Quantum bond vibrations in a C₁₆H₁₀⁻ skeleton with one four-membered ring, one five-membered ring, one six-membered ring and one eight-membered ring

In a Su–Schrieffer–Heeger model without Coulomb terms, 17 π electrons in all, each of spin ½, move on 16 carbon atoms, bonded along 1–2–3–4–5–6–7–8–9–10–2, 1–4, 3–8, 6–16–15–14–13–12–11–7. The one-electron matrix h has −t on each of the 19 bonds, and each t is the coordinate of its own untruncated oscillator, with the potential (t − 1)²/κ and the quantum ω. In units of an unstrained bond's hopping, κ = 0.6 and ω = 0.2. Enclose the ground energy E, counted from the free oscillators' zero-point energy.

Bounds are rounded outwards (lower ones down, upper ones up), and both terms of a bond's energy are rounded so as to lower it. The tables' gaps come from the printed numbers.

At t = 1, det(x + h) = x²(x¹⁴ − 19x¹² + 141x¹⁰ − 2x⁹ − 525x⁸ + 20x⁷ + 1040x⁶ − 72x⁵ − 1055x⁴ + 112x³ + 464x² − 64x − 50). The occupied Hückel levels are −2.585, −2.055, −1.644, −1.599, −1.334, −0.794, −0.570, 0, 0, the last singly, which give −21.162. A Lewis structure that doubles 1–4, 2–3, 5–6, 7–8, 9–10, 11–12, 13–14, at t = 1.6, gives E ≤ −7·2.6 = −18.2.

At any geometry the electrons' energy is at least −tr|X| + μ, with X = h − μ, and tr|X| ≤ tr(A + XA⁻¹X)/2 for every matrix A > 0. That is quadratic in the t's, so H lies above a set of softened harmonic oscillators. For μ = 0 and a diagonal A, each atom adds −A/2. A bond gains −ct², with c the mean of 1/A on its two atoms, and its ground energy is −c/(1 − κc) + (ω/2)(√(1 − κc) − 1).
A = 2.2, as in McClelland's bound, gives E ≥ −16·1.1 − 19(0.625 + 0.0148) = −29.7562. Better, take A = 2 on the ten atoms with two bonds and 2.4 on the six atoms with three bonds:
six bonds of type 2–2: c = 1/2, 1 − κc = 7/10, energy −0.7143 − 0.0164
eight bonds of type 2–3: c = 11/24, 1 − κc = 29/40, energy −0.6322 − 0.0149
five bonds of type 3–3: c = 5/12, 1 − κc = 3/4, energy −0.5556 − 0.0134
So E ≥ −(10·2 + 6·2.4)/2 − 6·0.7307 − 8·0.6471 − 5·0.569 = −29.606.

From above, relaxing the bonds to t = 1 + κp, with p the bond order, moves the levels to −3.39, −2.73, −2.21, −2.14, −1.84, −1.12, −0.83, −0.18, 0.13, at an elastic cost of 3.819. From the unrounded levels, that determinant gives E ≤ −24.924, and mixing in states with one phonon and one electron–hole pair gives E ≤ −25.048 (20 ms). The tables give upper minus lower bound relative to the upper bound's gain over Hückel, here 3.886. The choice A = |X|, with μ at the Fermi level, makes the inequality exact at one geometry, but here μ lies on the half-filled level, so |X| is singular. The first two rows are worked above, and the last bound is a separate certificate with a full matrix A.
A | E ≥ | gap
a number | −29.7562 | 121%
by number of bonds | −29.606 | 117%
optimized (20 ms) | −25.765 | 18%

The optimized A leaves frequencies of 0.32 to 0.87 times ω. Against the determinant it loses 0.841, 28% of that in the potential's minimum and 72% in zero-point energy, while the phonon admixture gains 0.124. Uncertified:
bonds | relaxed t | mean t in the lower bound
1–2 | 1.38 | 1.32
1–4 | 1.25 | 1.29
2–3 | 1.20 | 1.23
2–10 | 1.31 | 1.32
3–4 | 1.25 | 1.22
3–8 | 1.38 | 1.36
4–5 | 1.40 | 1.38
5–6 | 1.35 | 1.36
6–7 | 1.35 | 1.29
6–16 | 1.21 | 1.26
7–8 | 1.30 | 1.29
7–11, 14–15 | 1.24 | 1.30
8–9 | 1.27 | 1.29
9–10 | 1.46 | 1.43
11–12 | 1.49 | 1.42
12–13 | 1.24 | 1.31
13–14 | 1.49 | 1.43
15–16 | 1.50 | 1.44

one change | range of relaxed t | E ≥, optimized A | E ≤ | gap
ω = 0.03 | as above | −25.206 | −24.946 | 6.9%
ω = 0.3 | as above | −26.052 | −25.099 | 24%
ω = 0.5 | as above | −26.573 | −25.186 | 34%
ω = 1 | as above | −27.705 | −25.355 | 56%
κ = 0.1 | 1.03 to 1.08 | −22.042 | −21.810 | 36%
κ = 0.2 | 1.07 to 1.16 | −22.810 | −22.456 | 27%
κ = 0.3 | 1.10 to 1.24 | −23.560 | −23.103 | 24%
κ = 1.2 | 1.38 to 2.06 | −30.138 | −28.981 | 15%
κ = 1.5 | 1.44 to 2.36 | −32.340 | −30.971 | 14%